A lower bound worked in full for H₂SiCH⁻ with Si–C at 2.5 Å, (4e, 4o)

The model geometry is planar Cs, with these bond lengths in Å: Si–C 1.72; C–H1 1.11; Si–H2 1.51; Si–H3 1.54. Angles: H2–Si–C 120°, H3–Si–C 136°, H1–C–Si 112°. Dihedral: H2–Si–C–H1 180°. From there Si–C is set to 2.5 Å, the pieces moving rigidly. H is the Coulomb Hamiltonian of 4 electrons in the 4 natural orbitals of a ¹A′ CASSCF/cc-pVDZ solution, with 10 inner orbitals (9 a′, 1 a″) kept full.

Orbitals (Cs labels; main atomic weights):
1 (a′): σ(Si–C); C 2p 37%, Si 3p 30%, Si 3s 26%
2 (a″): π(Si–C); Si 3p 55%, C 2p 43%
3 (a″): π*(Si–C); C 2p 55%, Si 3p 44%
4 (a′): σ*(Si–C); C 2p 60%, Si 3s 19%

With E_pq = Σ_σ a†_pσ a_qσ, and leaving out the constant energy of the nuclei and inner orbitals, H = Σ h_pq E_pq + ½ Σ (pq|rs)(E_pq E_rs − δ_qr E_ps). The integrals below, rounded to whole millihartrees (mEh), define this finite model, whose lower bounds say nothing about the continuum. Those not related to them by permutation symmetry are zero.
h₁₁ = −1047, h₂₂ = −892, h₃₃ = −846, h₄₄ = −862, h₁₄ = 49, h₂₃ = −83
(11|11) = 359, (22|22) = 302, (33|33) = 337, (44|44) = 387, (11|22) = 302, (11|33) = 308, (11|44) = 350, (22|33) = 314, (22|44) = 314, (33|44) = 334
(12|12) = 25, (13|13) = 19, (14|14) = 100, (23|23) = 125, (24|24) = 21, (34|34) = 26
(11|14) = −13, (11|23) = 25, (12|13) = −9, (12|24) = 9, (12|34) = −22, (13|24) = −17, (13|34) = 8, (14|22) = −16, (14|23) = −93, (14|33) = −36, (14|44) = −54, (22|23) = 33, (23|33) = 58, (23|44) = 61, (24|34) = −6

Enclose its lowest singlet energy E by a trial state and a certificate short enough to check.

Energy bounds are rounded outwards (lower ones down, upper ones up), and floors on eigenvalues and the certificate's constant are rounded down. Gaps come from the printed energies.

The determinant Φ with occupations |2200⟩ has E₀ = 2h₁₁ + 2h₂₂ + (11|11) + (22|22) + 4(11|22) − 2(12|12) = −2059. These orthogonal functions have its spin:
E₃₂²Φ/2, with coupling to Φ (23|23) = 125, lies −2h₂₂ + 2h₃₃ − (22|22) + (33|33) − 4(11|22) + 4(11|33) + 2(12|12) − 2(13|13) = 163 above it
E₄₁²Φ/2, with coupling to Φ (14|14) = 100, lies −2h₁₁ + 2h₄₄ − (11|11) + (44|44) − 4(11|22) + 4(22|44) + 2(12|12) − 2(24|24) = 454 above it
E₃₁²E₄₂²Φ/4, with coupling to Φ 0
E₃₂E₄₁Φ, with squared norm 4 and coupling to Φ −2(13|24) + 4(14|23) = −338
On Φ and these, H − E₀ has the lower triangle [0; 125, 163; 100, 0, 454; 0, 100, 125, 651; −338, −328, −328, −338, 2054]. The coefficients 1, −0.43, −0.16, 0.12, 0.07 give E ≤ −2059 − 119.3255/1.2445 ≤ −2154.88. Full CI, which is numerically exact, gives E ≤ −2166.342, so the correlation energy E₀ − E is 107.342 mEh.

On 4 electrons, H is a sum over pairs of K = (h + h′)/3 + v, where h and h′ act on the pair's two electrons and v is their repulsion. A singlet has on average 3 singlet and 3 triplet pairs. Each costs at least K's lowest eigenvalue for its spin (the D condition). The normalized pair 11 has 2×(−1047)/3 + 359 = −339.0, and 12 has (−1047 − 892)/3 + 302 ± 25. Here are K's blocks, as rounded lower triangles, each with a floor on its eigenvalues that was proved by exact elimination.
Singlet 11, 14, 22, 23, 33, 44: [−339.0; 4.7, −186.3; 25.0, 12.7, −292.7; −12.7, −39.0, 7.5, −140.3; 19.0, 11.3, 125.0, 42.9, −227.0; 100.0, −53.3, 21.0, −8.5, 26.0, −187.7] ≥ −398.2
Singlet 12, 13, 24, 34: [−319.3; −11.7, −304.0; 9.3, −115.0, −249.7; −110.0, −11.7, 27.3, −209.3] ≥ −395.7
Triplet 12, 13, 24, 34: [−369.3; 6.3, −342.0; 8.7, 71.0, −291.7; 76.0, 27.7, 39.3, −261.3] ≥ −409.6
Triplet 14, 23: [−386.3; −5.0, −390.3] ≥ −393.8
So E ≥ −3×398.2 − 3×409.6 = −2423.4, a gap of 239% of the correlation energy.

Holes give the Q condition. The full shell has the Fock elements F₁₁ = −1047 + 359 + 2×302 − 25 + 2×308 − 19 + 2×350 − 100 = 1088, F₂₂ = −892 + 302 + 2×302 − 25 + 2×314 − 125 + 2×314 − 21 = 1099, F₃₃ = −846 + 337 + 2×308 − 19 + 2×314 − 125 + 2×334 − 26 = 1233, F₄₄ = −862 + 387 + 2×350 − 100 + 2×314 − 21 + 2×334 − 26 = 1374, F₁₄ = −139 and F₂₃ = 195, and the energy tr(h + F) = 1147. Its 4 holes have −F for h and the same repulsion, and form 3 singlet and 3 triplet pairs.
Singlet 11, 14, 22, 23, 33, 44: [−366.3; 47.1, −370.7; 25.0, 12.7, −430.7; −12.7, −39.0, −45.3, −338.3; 19.0, 11.3, 125.0, −9.9, −485.0; 100.0, −10.8, 21.0, −8.5, 26.0, −529.0] ≥ −592.6
Singlet 12, 13, 24, 34: [−402.0; −49.0, −446.7; 39.3, −115.0, −489.3; −110.0, 18.3, −10.0, −509.0] ≥ −586.1
Triplet 12, 13, 24, 34: [−452.0; −31.0, −484.7; −21.3, 71.0, −531.3; 76.0, −2.3, 2.0, −561.0] ≥ −602.0
Triplet 14, 23: [−570.7; −5.0, −588.3] ≥ −589.7
So E ≥ 1147 − 3×592.6 − 3×602.0 = −2436.8, a gap of 252%.

Subtracting squares first does better. Let γ_pq = ⟨E_pq⟩ and Γ_pq,rs = Σ_στ ⟨a†_pσ a†_qτ a_sτ a_rσ⟩ = Γ_qp,sr = Γ_rs,pq in a real state, so that ⟨H⟩ = Σ h_pq γ_pq + ½ Σ (pr|qs) Γ_pq,rs. ‖B‖² is ⟨B†B⟩ summed over any spin components, P†_pq = a†_p↑a†_q↓ + a†_q↑a†_p↓ (one term if p = q), and T†_pq creates a normalized triplet pair.
s₁ = ‖E₁₄ − 0.91E₂₃ − 0.68E₃₂ + 0.43E₄₁‖² = 0.1849γ₁₁ + 0.4624γ₂₂ + 0.8281γ₃₃ + γ₄₄ + 1.1849Γ₁₄,₄₁ + 1.2905Γ₂₃,₃₂ + 0.86Γ₁₁,₄₄ − 2.1426Γ₁₂,₄₃ − 2.4048Γ₁₃,₄₂ + 1.2376Γ₂₂,₃₃
s₂ = ‖P†₁₂ − 0.79P†₁₃ + 0.3P†₂₄ − 0.23P†₃₄‖² = 3.534 − 1.6241γ₁₁ − 1.09γ₂₂ − 0.677γ₃₃ − 0.1429γ₄₄ − 0.9634γ₁₄ + 1.718γ₂₃ + Γ₁₂,₁₂ + Γ₁₂,₂₁ + 0.6241Γ₁₃,₁₃ + 0.6241Γ₁₃,₃₁ + 0.09Γ₂₄,₂₄ + 0.09Γ₂₄,₄₂ + 0.0529Γ₃₄,₃₄ + 0.0529Γ₃₄,₄₃ − 1.58Γ₁₂,₁₃ + 0.6Γ₁₂,₂₄ − 1.58Γ₁₂,₃₁ − 0.46Γ₁₂,₃₄ + 0.6Γ₁₂,₄₂ − 0.46Γ₁₂,₄₃ − 0.474Γ₁₃,₂₄ + 0.3634Γ₁₃,₃₄ − 0.474Γ₁₃,₄₂ + 0.3634Γ₁₃,₄₃ − 0.138Γ₂₄,₃₄ − 0.138Γ₂₄,₄₃
s₃ = ‖T†₁₄‖² = 3 − 1.5γ₁₁ − 1.5γ₄₄ + 0.5Γ₁₄,₁₄ − 0.5Γ₁₄,₄₁
s₄ = ‖P†₁₁ + 0.31P†₂₂ + 0.28P†₄₄ + 0.17P†₃₃‖² = 1.2034 − γ₁₁ − 0.0961γ₂₂ − 0.0289γ₃₃ − 0.0784γ₄₄ + 0.5Γ₁₁,₁₁ + 0.04805Γ₂₂,₂₂ + 0.01445Γ₃₃,₃₃ + 0.0392Γ₄₄,₄₄ + 0.31Γ₁₁,₂₂ + 0.17Γ₁₁,₃₃ + 0.28Γ₁₁,₄₄ + 0.0527Γ₂₂,₃₃ + 0.0868Γ₂₂,₄₄ + 0.0476Γ₃₃,₄₄
s₅ = ‖E₂₃ + 0.59E₄₄ + 0.49E₃₂ − 0.23E₄₁‖² = 0.0529γ₁₁ + 0.2401γ₂₂ + γ₃₃ + 0.3481γ₄₄ − 0.2714γ₁₄ + 0.0529Γ₁₄,₄₁ + 1.2401Γ₂₃,₃₂ + 0.3481Γ₄₄,₄₄ − 0.46Γ₁₂,₄₃ − 0.2254Γ₁₃,₄₂ − 0.2714Γ₁₄,₄₄ + 0.98Γ₂₂,₃₃ + 1.7582Γ₂₄,₃₄
s₆ = ‖E₁₂ + 0.86E₁₃ − 0.53E₂₄‖² = γ₂₂ + 0.7396γ₃₃ + 0.2809γ₄₄ + 1.72γ₂₃ + Γ₁₂,₂₁ + 0.7396Γ₁₃,₃₁ + 0.2809Γ₂₄,₄₂ + 1.72Γ₁₂,₃₁ − 1.06Γ₁₄,₂₂ − 0.9116Γ₁₄,₃₂
s₇ = ‖P†₂₃ − 0.99P†₁₄ − 0.58P†₁₁ − 0.53P†₂₂‖² = 4.5775 − 1.3165γ₁₁ − 1.2809γ₂₂ − γ₃₃ − 0.9801γ₄₄ − 1.1484γ₁₄ + 1.06γ₂₃ + 0.1682Γ₁₁,₁₁ + 0.9801Γ₁₄,₁₄ + 0.9801Γ₁₄,₄₁ + 0.14045Γ₂₂,₂₂ + Γ₂₃,₂₃ + Γ₂₃,₃₂ + 1.1484Γ₁₁,₁₄ + 0.3074Γ₁₁,₂₂ − 1.16Γ₁₁,₂₃ + 1.0494Γ₁₄,₂₂ − 1.98Γ₁₄,₂₃ − 1.98Γ₁₄,₃₂ − 1.06Γ₂₂,₂₃
s₈ = ‖E₁₄ − 0.37E₃₃ − 0.32E₃₂ + 0.26E₄₁‖² = 0.0676γ₁₁ + 0.1024γ₂₂ + 0.1369γ₃₃ + γ₄₄ + 0.2368γ₂₃ + 1.0676Γ₁₄,₄₁ + 0.1024Γ₂₃,₃₂ + 0.1369Γ₃₃,₃₃ + 0.52Γ₁₁,₄₄ − 0.64Γ₁₂,₄₃ − 0.1664Γ₁₃,₄₂ − 0.9324Γ₁₃,₄₃ + 0.2368Γ₂₃,₃₃
s₉ = ‖P†₂₂ + 0.46P†₃₃ − 0.37P†₁₁ − 0.05P†₄₄‖² = 1.351 − 0.1369γ₁₁ − γ₂₂ − 0.2116γ₃₃ − 0.0025γ₄₄ + 0.06845Γ₁₁,₁₁ + 0.5Γ₂₂,₂₂ + 0.1058Γ₃₃,₃₃ + 0.00125Γ₄₄,₄₄ − 0.37Γ₁₁,₂₂ − 0.1702Γ₁₁,₃₃ + 0.0185Γ₁₁,₄₄ + 0.46Γ₂₂,₃₃ − 0.05Γ₂₂,₄₄ − 0.023Γ₃₃,₄₄
s₁₀ = ‖P†₁₁ + 0.53P†₂₃ − 0.41P†₂₂ + 0.17P†₁₄‖² = 1.7877 − 1.0289γ₁₁ − 0.449γ₂₂ − 0.2809γ₃₃ − 0.0289γ₄₄ − 0.34γ₁₄ + 0.4346γ₂₃ + 0.5Γ₁₁,₁₁ + 0.0289Γ₁₄,₁₄ + 0.0289Γ₁₄,₄₁ + 0.08405Γ₂₂,₂₂ + 0.2809Γ₂₃,₂₃ + 0.2809Γ₂₃,₃₂ + 0.34Γ₁₁,₁₄ − 0.41Γ₁₁,₂₂ + 1.06Γ₁₁,₂₃ − 0.1394Γ₁₄,₂₂ + 0.1802Γ₁₄,₂₃ + 0.1802Γ₁₄,₃₂ − 0.4346Γ₂₂,₂₃

In ⟨H⟩ − 55.6s₁ − 20s₂ − 30.5s₃ − 63.4s₄ − 24s₅ − 10.8s₆ − 24s₇ − 32s₈ − 12s₉ − 9s₁₀, these coefficients change:
constant: −3.534×20 − 3×30.5 − 1.2034×63.4 − 4.5775×24 − 1.351×12 − 1.7877×9 ≥ −380.64
γ₁₁: −1047 − 0.1849×55.6 + 1.6241×20 + 1.5×30.5 + 63.4 − 0.0529×24 + 1.3165×24 − 0.0676×32 + 0.1369×12 + 1.0289×9 ≈ −876.58
γ₂₂: −892 − 0.4624×55.6 + 1.09×20 + 0.0961×63.4 − 0.2401×24 − 10.8 + 1.2809×24 − 0.1024×32 + 12 + 0.449×9 ≈ −862.87
γ₃₃: −846 − 0.8281×55.6 + 0.677×20 + 0.0289×63.4 − 24 − 0.7396×10.8 + 24 − 0.1369×32 + 0.2116×12 + 0.2809×9 ≈ −883.97
γ₄₄: −862 − 55.6 + 0.1429×20 + 1.5×30.5 + 0.0784×63.4 − 0.3481×24 − 0.2809×10.8 + 0.9801×24 − 32 + 0.0025×12 + 0.0289×9 ≈ −883.6
γ₁₄: 98 + 0.9634×20 + 0.2714×24 + 1.1484×24 + 0.34×9 ≈ 154.4
γ₂₃: −166 − 1.718×20 − 1.72×10.8 − 1.06×24 − 0.2368×32 − 0.4346×9 ≈ −255.87
Γ₁₁,₁₁: 179.5 − 0.5×63.4 − 0.1682×24 − 0.06845×12 − 0.5×9 ≈ 138.44
Γ₁₂,₁₂: 302 − 20 = 282
Γ₁₂,₂₁: 25 − 20 − 10.8 = −5.8
Γ₁₃,₁₃: 308 − 0.6241×20 ≈ 295.52
Γ₁₃,₃₁: 19 − 0.6241×20 − 0.7396×10.8 ≈ −1.47
Γ₁₄,₁₄: 350 − 0.5×30.5 − 0.9801×24 − 0.0289×9 ≈ 310.97
Γ₁₄,₄₁: 100 − 1.1849×55.6 + 0.5×30.5 − 0.0529×24 − 0.9801×24 − 1.0676×32 − 0.0289×9 ≈ −9.85
Γ₂₂,₂₂: 151 − 0.04805×63.4 − 0.14045×24 − 0.5×12 − 0.08405×9 ≈ 137.83
Γ₂₃,₂₃: 314 − 24 − 0.2809×9 ≈ 287.47
Γ₂₃,₃₂: 125 − 1.2905×55.6 − 1.2401×24 − 24 − 0.1024×32 − 0.2809×9 ≈ −6.32
Γ₂₄,₂₄: 314 − 0.09×20 = 312.2
Γ₂₄,₄₂: 21 − 0.09×20 − 0.2809×10.8 ≈ 16.17
Γ₃₃,₃₃: 168.5 − 0.01445×63.4 − 0.1369×32 − 0.1058×12 ≈ 161.93
Γ₃₄,₃₄: 334 − 0.0529×20 ≈ 332.94
Γ₃₄,₄₃: 26 − 0.0529×20 ≈ 24.94
Γ₄₄,₄₄: 193.5 − 0.0392×63.4 − 0.3481×24 − 0.00125×12 ≈ 182.65
Γ₁₁,₁₄: −26 − 1.1484×24 − 0.34×9 ≈ −56.62
Γ₁₁,₂₂: 25 − 0.31×63.4 − 0.3074×24 + 0.37×12 + 0.41×9 ≈ 6.1
Γ₁₁,₂₃: −18 + 1.16×24 − 1.06×9 = 0.3
Γ₁₁,₃₃: 19 − 0.17×63.4 + 0.1702×12 ≈ 10.26
Γ₁₁,₄₄: 100 − 0.86×55.6 − 0.28×63.4 − 0.52×32 − 0.0185×12 = 17.57
Γ₁₂,₁₃: 50 + 1.58×20 = 81.6
Γ₁₂,₂₄: 18 − 0.6×20 = 6
Γ₁₂,₃₁: −18 + 1.58×20 − 1.72×10.8 ≈ −4.98
Γ₁₂,₃₄: −34 + 0.46×20 = −24.8
Γ₁₂,₄₂: −32 − 0.6×20 = −44
Γ₁₂,₄₃: −186 + 2.1426×55.6 + 0.46×20 + 0.46×24 + 0.64×32 ≈ −26.15
Γ₁₃,₂₄: −44 + 0.474×20 = −34.52
Γ₁₃,₃₄: 16 − 0.3634×20 ≈ 8.73
Γ₁₃,₄₂: −186 + 2.4048×55.6 + 0.474×20 + 0.2254×24 + 0.1664×32 ≈ −32.08
Γ₁₃,₄₃: −72 − 0.3634×20 + 0.9324×32 ≈ −49.43
Γ₁₄,₂₂: 18 + 1.06×10.8 − 1.0494×24 + 0.1394×9 ≈ 5.52
Γ₁₄,₂₃: −44 + 1.98×24 − 0.1802×9 ≈ 1.9
Γ₁₄,₃₂: −34 + 0.9116×10.8 + 1.98×24 − 0.1802×9 ≈ 21.74
Γ₁₄,₄₄: −108 + 0.2714×24 ≈ −101.49
Γ₂₂,₂₃: 66 + 1.06×24 + 0.4346×9 ≈ 95.35
Γ₂₂,₃₃: 125 − 1.2376×55.6 − 0.0527×63.4 − 0.98×24 − 0.46×12 ≈ 23.81
Γ₂₂,₄₄: 21 − 0.0868×63.4 + 0.05×12 ≈ 16.1
Γ₂₃,₃₃: 116 − 0.2368×32 ≈ 108.42
Γ₂₄,₃₄: 122 + 0.138×20 − 1.7582×24 ≈ 82.56
Γ₂₄,₄₃: −12 + 0.138×20 = −9.24
Γ₃₃,₄₄: 26 − 0.0476×63.4 + 0.023×12 ≈ 23.26
Sharing each, unrounded, among its equal moments gives new integrals, and a new K.
Singlet 11, 14, 22, 23, 33, 44: [−307.50; −3.64, −285.60; 6.10, 3.90, −299.60; 0.21, 11.82, 7.12, −301.13; 10.26, 11.31, 23.81, 16.36, −265.45; 17.57, −35.37, 16.10, −8.49, 23.26, −223.77] ≥ −312.11
Singlet 12, 13, 24, 34: [−303.62; −4.33, −292.80; 6.73, −33.30, −253.79; −25.48, 5.38, −5.98, −231.31] ≥ −312.12
Triplet 12, 13, 24, 34: [−292.02; 0.64, −289.86; −0.73, −1.22, −286.12; 0.68, 3.35, 3.26, −281.19] ≥ −292.24
Triplet 14, 23: [−265.91; −9.92, −288.49] ≥ −292.24
So E ≥ −380.64 − 3×312.12 − 3×292.24 = −2193.72, a gap of 26%, and with the short trial state −2193.72 ≤ E ≤ −2154.88.

What each square buys, with the weights optimized afresh each time:
square | E ≥ with those up to it | E ≥ with all but it
s₁ | −2273.6 | −2397
s₂ | −2248.0 | −2223.4
s₃ | −2236.3 | −2222.0
s₄ | −2222.9 | −2220.6
s₅ | −2218.6 | −2207.8
s₆ | −2213.7 | −2215.0
s₇ | −2211.1 | −2210.9
s₈ | −2203.0 | −2211.1
s₉ | −2197.1 | −2197.5
s₁₀ | −2193.1 | −2197.1

A semidefinite program over all squares of aa, a†a† and a†a (DQG) certifies −2172.18 (a gap of 5.4%, in 0.03 s). Adding T1 and T2′, the sums of two squares of cubic operators whose three-electron terms cancel, gives −2167.213 (a gap of 0.81%, in 0.08 s).